A sum of squares for a multi-spin Ising model in a transverse field on a square with a triangular roof

Each site has a spin ½ with Pauli matrices X, Y, Z, and a string is a product of these. Enclose the lowest eigenvalue E₀ of
  (a) H = Z₁Z₂Z₃Z₄ + Z₁Z₂Z₅ − 2X₁ − 2X₂ − 2X₃ − 2X₄ − 2X₅
  (b) H = 4Z₁Z₂Z₃Z₄ + 2Z₁Z₂Z₅ − 5X₁ − 5X₂ − X₃ − X₄ − 2X₅
  (c) H = −Z₁Z₂Z₃Z₄ − Z₁Z₂Z₅ − 2X₁ − 2X₂ − 4X₃ − 4X₄ − 2X₅

Bounds are rounded outwards (lower ones down, upper ones up). Unless stated otherwise, percentages come from the rounded numbers as printed.

(a) Giving each term its own lowest eigenvalue, E₀ ≥ −12. The aim is to write the energy as a constant plus squares A†A, whose means cannot be negative. H is unchanged by the site permutation (1 2)(3 4). Average the ground state over the group that this generates, and write ≃ between operators that then have equal means. Then H ≃ Z₁Z₂Z₃Z₄ + Z₁Z₂Z₅ − 4X₁ − 4X₃ − 2X₅. In A†A, two strings with real coefficients leave a cross term only if they commute, and a relative factor i reverses that. Take
  A₁ = 4 + Z₁Z₂Z₃Z₄ − 4X₃
    A₁² = 33 + 8Z₁Z₂Z₃Z₄ − 32X₃
  A₂ = 6 + Z₁Z₂Z₅ − 4X₂ − 2X₅
    A₂² = 57 + 12Z₁Z₂Z₅ − 48X₂ − 24X₅ + 16X₂X₅ ≃ 57 + 12Z₁Z₂Z₅ − 48X₁ − 24X₅ + 16X₁X₅
Let W = 3A₁² + 2A₂², and compare it with the energy term by term:
operator | coefficient in W | in 24H
Z₁Z₂Z₃Z₄ | 3·8 = 24 | 24
Z₁Z₂Z₅ | 2·12 = 24 | 24
X₁ | 2·(−48) = −96 | −96
X₃ | 3·(−32) = −96 | −96
X₅ | 2·(−24) = −48 | −48
X₁X₅ | 2·16 = 32 | 0
1 | 3·33 + 2·57 = 213 | 0
So 24H ≃ W − 213 − 32X₁X₅. As ⟨W⟩ ≥ 0 and no string's mean exceeds 1 in size, E₀ ≥ (−213 − 32)/24 = −245/24 ≥ −10.2084.

For an upper bound, take these blocks side by side (unnormalized, with Z = 1 on ↑):
  5|↑↑↑⟩ + 6|↑↑↓⟩ + 6|↑↓↑⟩ + 5|↑↓↓⟩ + 6|↓↑↑⟩ + 5|↓↑↓⟩ + 5|↓↓↑⟩ + 6|↓↓↓⟩ on sites 1, 2 and 5, with ⟨X₁⟩ = ⟨X₂⟩ = ⟨X₅⟩ = 60/61, ⟨Z₁Z₂⟩ = 0, ⟨Z₁Z₂Z₅⟩ = −11/61
  |↑↑⟩ + |↑↓⟩ + |↓↑⟩ + |↓↓⟩ on sites 3 and 4, with ⟨X₃⟩ = ⟨X₄⟩ = 1, ⟨Z₃Z₄⟩ = 0
A term's mean is the product of its parts' means in the blocks. This gives ⟨H⟩ = −11/61 − 2·(60/61) − 2·(60/61) − 2 − 2 − 2·(60/61) = −615/61 ≤ −10.0819.

Hence −10.2084 ≤ E₀ ≤ −10.0819, a gap of 1.3% of the trial energy's depth below the spectrum's mean (at 0). Numerically (uncertified) E₀ ≈ −10.1460, so the upper bound has 51% of the slack. Of the unrounded lower bound's slack in the ground state, in shares rounded to add up, the squares in turn hold 50%, 33%, and the leftover terms 17%.

(b) Term by term, E₀ ≥ −20. Average as before. Then H ≃ 4Z₁Z₂Z₃Z₄ + 2Z₁Z₂Z₅ − 10X₁ − 2X₃ − 2X₅. Take
  A₁ = 1 + Z₁Z₂Z₅ − X₅ − 2iZ₁Y₂Z₃Z₄ + 2iZ₁Z₂Y₃Z₄
    A₁†A₁ = 11 + 2Z₁Z₂Z₅ − 2X₅ − 4X₂Z₃Z₄Z₅ − 8X₂X₃ ≃ 11 + 2Z₁Z₂Z₅ − 2X₅ − 4X₁Z₃Z₄Z₅ − 8X₁X₄
  A₂ = 6 + 2Z₁Z₂Z₃Z₄ − 5X₁ − X₄ + iY₁Z₂Z₅
    A₂†A₂ = 67 + 24Z₁Z₂Z₃Z₄ − 60X₁ − 12X₄ + 4X₁Z₃Z₄Z₅ + 10X₁X₄ + 10Z₁Z₂Z₅ ≃ 67 + 24Z₁Z₂Z₃Z₄ − 60X₁ − 12X₃ + 4X₁Z₃Z₄Z₅ + 10X₁X₄ + 10Z₁Z₂Z₅
Let W = A₁†A₁ + A₂†A₂:
operator | in W | in 6H
Z₁Z₂Z₃Z₄ | 24 | 24
Z₁Z₂Z₅ | 2 + 10 = 12 | 12
X₁ | −60 | −60
X₃ | −12 | −12
X₅ | −2 | −12
X₁Z₃Z₄Z₅ | −4 + 4 = 0 | 0
X₁X₄ | −8 + 10 = 2 | 0
1 | 11 + 67 = 78 | 0
So 6H ≃ W − 78 − 10X₅ − 2X₁X₄. Thus E₀ ≥ (−78 − 10 − 2)/6 = −15.

For an upper bound, start from the state with X₁ = X₂ = X₃ = X₄ = X₅ = 1. With c = cos θ and s = sin θ, U = exp(iθG/2) has U†PU = cP + i·sPG if P anticommutes with G. Apply U in turn for
  G = Z₁Z₂Z₃Y₄, c₁ = 24/25, s₁ = −7/25
  G = Z₁Z₂Y₅, c₂ = 40/41, s₂ = −9/41
Only products of the fixed strings have nonzero means in the starting state, so ⟨Z₁Z₂Z₃Z₄⟩ = s₁ = −7/25, ⟨Z₁Z₂Z₅⟩ = s₂ = −9/41, ⟨X₁⟩ = ⟨X₂⟩ = c₁c₂ = 192/205, ⟨X₃⟩ = ⟨X₄⟩ = c₁ = 24/25, ⟨X₅⟩ = c₂ = 40/41. This gives ⟨H⟩ = 4·(−7/25) + 2·(−9/41) − 5·(192/205) − 5·(192/205) − 24/25 − 24/25 − 2·(40/41) ≤ −14.7960.

Hence −15 ≤ E₀ ≤ −14.7960, a gap of 1.4% of the trial energy's depth below the spectrum's mean (at 0). Numerically E₀ ≈ −14.8561, so the lower bound has 71% of the slack. The squares hold 45%, 15%, and the leftover terms 40%.

(c) Term by term, E₀ ≥ −16. Average as before. Then H ≃ −Z₁Z₂Z₃Z₄ − Z₁Z₂Z₅ − 4X₁ − 8X₃ − 2X₅. Take
  A₁ = 8 − Z₁Z₂Z₃Z₄ − 8X₄
    A₁² = 129 − 16Z₁Z₂Z₃Z₄ − 128X₄ ≃ 129 − 16Z₁Z₂Z₃Z₄ − 128X₃
  A₂ = 6 − Z₁Z₂Z₅ − 4X₂ − 2X₅
    A₂² = 57 − 12Z₁Z₂Z₅ − 48X₂ − 24X₅ + 16X₂X₅ ≃ 57 − 12Z₁Z₂Z₅ − 48X₁ − 24X₅ + 16X₁X₅
Let W = 3A₁² + 4A₂²:
operator | in W | in 48H
Z₁Z₂Z₃Z₄ | 3·(−16) = −48 | −48
Z₁Z₂Z₅ | 4·(−12) = −48 | −48
X₁ | 4·(−48) = −192 | −192
X₃ | 3·(−128) = −384 | −384
X₅ | 4·(−24) = −96 | −96
X₁X₅ | 4·16 = 64 | 0
1 | 3·129 + 4·57 = 615 | 0
So 48H ≃ W − 615 − 64X₁X₅. Thus E₀ ≥ (−615 − 64)/48 = −679/48 ≥ −14.1459.

For an upper bound, take these blocks side by side:
  6|↑↑↑⟩ + 5|↑↑↓⟩ + 5|↑↓↑⟩ + 6|↑↓↓⟩ + 5|↓↑↑⟩ + 6|↓↑↓⟩ + 6|↓↓↑⟩ + 5|↓↓↓⟩ on sites 1, 2 and 5, with ⟨X₁⟩ = ⟨X₂⟩ = ⟨X₅⟩ = 60/61, ⟨Z₁Z₂⟩ = 0, ⟨Z₁Z₂Z₅⟩ = 11/61
  |↑↑⟩ + |↑↓⟩ + |↓↑⟩ + |↓↓⟩ on sites 3 and 4, with ⟨X₃⟩ = ⟨X₄⟩ = 1, ⟨Z₃Z₄⟩ = 0
This gives ⟨H⟩ = −11/61 − 2·(60/61) − 2·(60/61) − 4 − 4 − 2·(60/61) = −859/61 ≤ −14.0819.

Hence −14.1459 ≤ E₀ ≤ −14.0819, a gap of 0.45% of the trial energy's depth below the spectrum's mean (at 0). Numerically E₀ ≈ −14.1247, so the upper bound has 67% of the slack. The squares hold 33%, 45%, and the leftover terms 22%.